Delsarte–Yudin and Cohn–Woo three-point bounds for 37 particles on the sphere S⁶ with the logarithmic repulsion −ln r

N = 37 classical particles lie on the unit sphere in ℝ⁷, and r is the chord between two. The energy E sums −ln r over all 666 pairs, and E₀ is its minimum.

Bounds are rounded outwards (lower ones down, upper ones up). The percentages that pairs and triples leave or close come from the printed bounds.

With t = x·y = 1 − r²/2, a pair has f(t) = −½ ln(2 − 2t). The zonal polynomials of S⁶ are P₁ = t, P₂ = (7t² − 1)/6, P₃ = (3t³ − t)/2, P₄ = (33t⁴ − 18t² + 1)/16, P₅ = (143t⁵ − 110t³ + 15t)/48, … By the addition theorem, each structure factor S_k = 1 + (2/37) Σ_pairs P_k(t) is a sum of squares. For h = Σ c_k P_k,
E = 684.5 c₀ − 18.5 h(1) + Σ_pairs (f − h) + 18.5 Σ_(k≥1) c_k S_k,
so E₀ ≥ 684.5 c₀ − 18.5 h(1) if h ≤ f and c₁, c₂, … ≥ 0.

Where should h touch f? The uniform moments are ⟨t^j⟩ = 0, 1/7, 0, 1/21, 0, … If S₁ to S_m vanished, a particle's 36 partners would have Σ t^j = 37⟨t^j⟩ − 1 = −1, 30/7, −1, 16/21, −1, … up to j = m. Rule m, the Gauss or Radau quadrature for these sums, puts w partners at each root t of a polynomial. As f's derivatives are nonnegative, its Hermite interpolant there is an h ≤ f. Each has c_k ≥ 0, and proves E₀ ≥ 18.5 Σ w f. The last column is the rule's own 1 + Σ w P_(m+1)(t), which no real configuration can make negative. All entries are calculated from the unrounded t and w.
m | polynomial | t (w) | f(t) | lower bound | S_(m+1)
1 | 36t + 1 | −1/36 (36) | −0.3603 | −240.0 | −5.0
2 | (t + 1)(245t − 23) | −1 (4), 0.094 (32) | −0.6931, −0.2973 | −227.32 | −4.5
3 | 203t² + 42t − 23 | −0.456 (14.13), 0.249 (21.87) | −0.5343, −0.2036 | −222.053 | −0.14
4 | (t + 1)(207t² + 38t − 23) | −1 (0.14), −0.438 (14.4), 0.254 (21.45) | −0.6931, −0.5280, −0.2001 | −221.976 | 1.9
At m = 5, 6t³ + 63t² + 12t − 7 has a root outside (−1, 1). Rule 4 has S₆ = 2.0, S₇ = 0.092, S₈ = 0.75, S₉ = 1.2, S₁₀ = 1.2, and nothing negative up to k = 18, so by duality those degrees add nothing.

For an explicit h of degree 4, round the nodes to −1, −0.45, −0.45, 0.25, 0.25 (doubled where h is tangent). Calculated unrounded and shown to 6 decimals, f's divided differences are
order 0: −0.693147, −0.532355, −0.532355, −0.202733, −0.202733
order 1: 0.292349, 0.344828, 0.47089, 0.666667
order 2: 0.095416, 0.180089, 0.279681
order 3: 0.067738, 0.142275
order 4: 0.05963
h = −0.693147 + 0.292349(t + 1) + 0.095416(t + 1)(t + 0.45) + 0.067738(t + 1)(t + 0.45)² + 0.05963(t + 1)(t + 0.45)²(t − 0.25)
= −0.347163 + 0.501023t + 0.261536t² + 0.166127t³ + 0.05963t⁴
= −0.306961 + 0.556399 P₁ + 0.252053 P₂ + 0.110751 P₃ + 0.028911 P₄.
Here f − h = (t + 1)(t + 0.45)²(t − 0.25)² f⁽⁵⁾(ξ)/120 ≥ 0, h(1) = 0.641153 and E₀ ≥ −221.98.

Could real particles follow rule 4? Call its shells A, B, C. The polynomials ℓ_a = Σ ℓ_ak P_k that are 1 on shell a and 0 on the others are 0.045 + 0.2603 P₁ + 1.2153 P₂, 0.2856 − 1.9182 P₁ − 2.2038 P₂, 0.6694 + 1.6579 P₁ + 0.9885 P₂. Sums of their products would be uniform averages, so a pair in shell c, at t, would carry 37 Σ ℓ_ak ℓ_bk P_k(t)/n_k − ℓ_a(1)δ_bc − ℓ_b(1)δ_ac triangles with the other sides a and b, where n_k = 1, 7, 27 counts harmonics. The table uses the unrounded t and ℓ, and takes each triangle on one of its sides.
ab on c | Gram determinant | count
AA on A | −4 | −1.3
AB on A | −2.066 | 3.281
AC on A | −0.557 | −2.836
BB on A | −0.766 | −9.774
BC on A | −0.034 | 20.898
CC on A | −0.258 | 3.388
BB on B | 0.258 | 2.56
BC on B | 0.65 | 10.944
CC on B | 0.623 | 10.297
CC on C | 0.839 | 13.513
The count is negative for AA on A, AC on A and BB on A. The count is positive, although a negative determinant forbids the triangle, for AB on A, BC on A and CC on A.

For three distinct particles x, y, z let u = x·y, v = x·z, p = y·z − uv and q = (1 − u²)(1 − v²). The zonal polynomials of the azimuths about x become Q₀ = 1, Q₁ = p, Q₂ = (6p² − q)/5, Q₃ = (8p³ − 3pq)/5, Q₄ = (80p⁴ − 48p²q + 3q²)/35, Q₅ = (24p⁵ − 20p³q + 3pq²)/7, … Averaged over triples, M_k[i, j] = 35⟨u^i v^j Q_k⟩ + ⟨u^(i+j) (1 − u²)^k⟩ is positive semidefinite, by the same addition theorem, and the Gram determinant requires q ≥ p². A semidefinite program adds this up to total degree D, and interval arithmetic verifies its bound.
D | moments | nearest shells t (w) with w > 0.06, uncertified | lower bound | seconds
8 | 40 | −0.78 (0.5), −0.43 (14.1), 0.25 (21.3) | −221.959 | 0.7
10 | 66 | −0.73 (0.7), −0.43 (13.5), −0.09 (0.8), 0.26 (21) | −221.947 | 2.6
12 | 101 | −0.76 (0.1), −0.51 (7.4), −0.35 (7.1), 0.1 (1.6), 0.26 (19.7) | −221.939 | 3.4
14 | 146 | −0.55 (4.2), −0.41 (8.6), −0.25 (1.9), 0.22 (9.2), 0.28 (12) | −221.937 | 10
16 | 203 | …, −0.43 (7.4), −0.3 (3.3), 0.2 (4.8), 0.27 (16), 0.35 (0.5) | −221.936 | 17

The best of 1000 numerical descents has, numerically, 8 kinds of site, with t from −0.651 to 0.407. Its verified energy gives −221.936 ≤ E₀ ≤ −221.754. Random positions average −200.79, so the correlation energy (the amount that the upper bound saves) is 20.96. Pairs alone leave 1.1% of the correlation energy. Triples close 7.7% of that at D = 8, 13.1% at D = 10, 16.7% at D = 12, 17.6% at D = 14 and 18.0% at D = 16, leaving 0.87%.

At D = 10 the gain over pairs (uncertified) falls to 88% without M₀, 16% without M₁, 35% without M₂ and 31% without M₃. It stays above 95% without any one of q ≥ p², M₄ and M₅. At D = 16, S₁ to S₆ are 0, 0, 0, 0.0066, 2.0, 1.7 in the relaxed optimum (where 0 means under 10⁻⁴) and 0, 0.00076, 0.021, 0.099, 2.0, 1.5 in the trial. On the trial, the certificate's slack comes from M₃ (35%), M₂ (22%), penalized triangles (22%), M₁ (8%), M₀ (7%), M₄ (6%) and smaller terms (under 1%). No pair's slack can exceed the gap, so interval bounds on it show that a ground state has every r ≥ 0.24.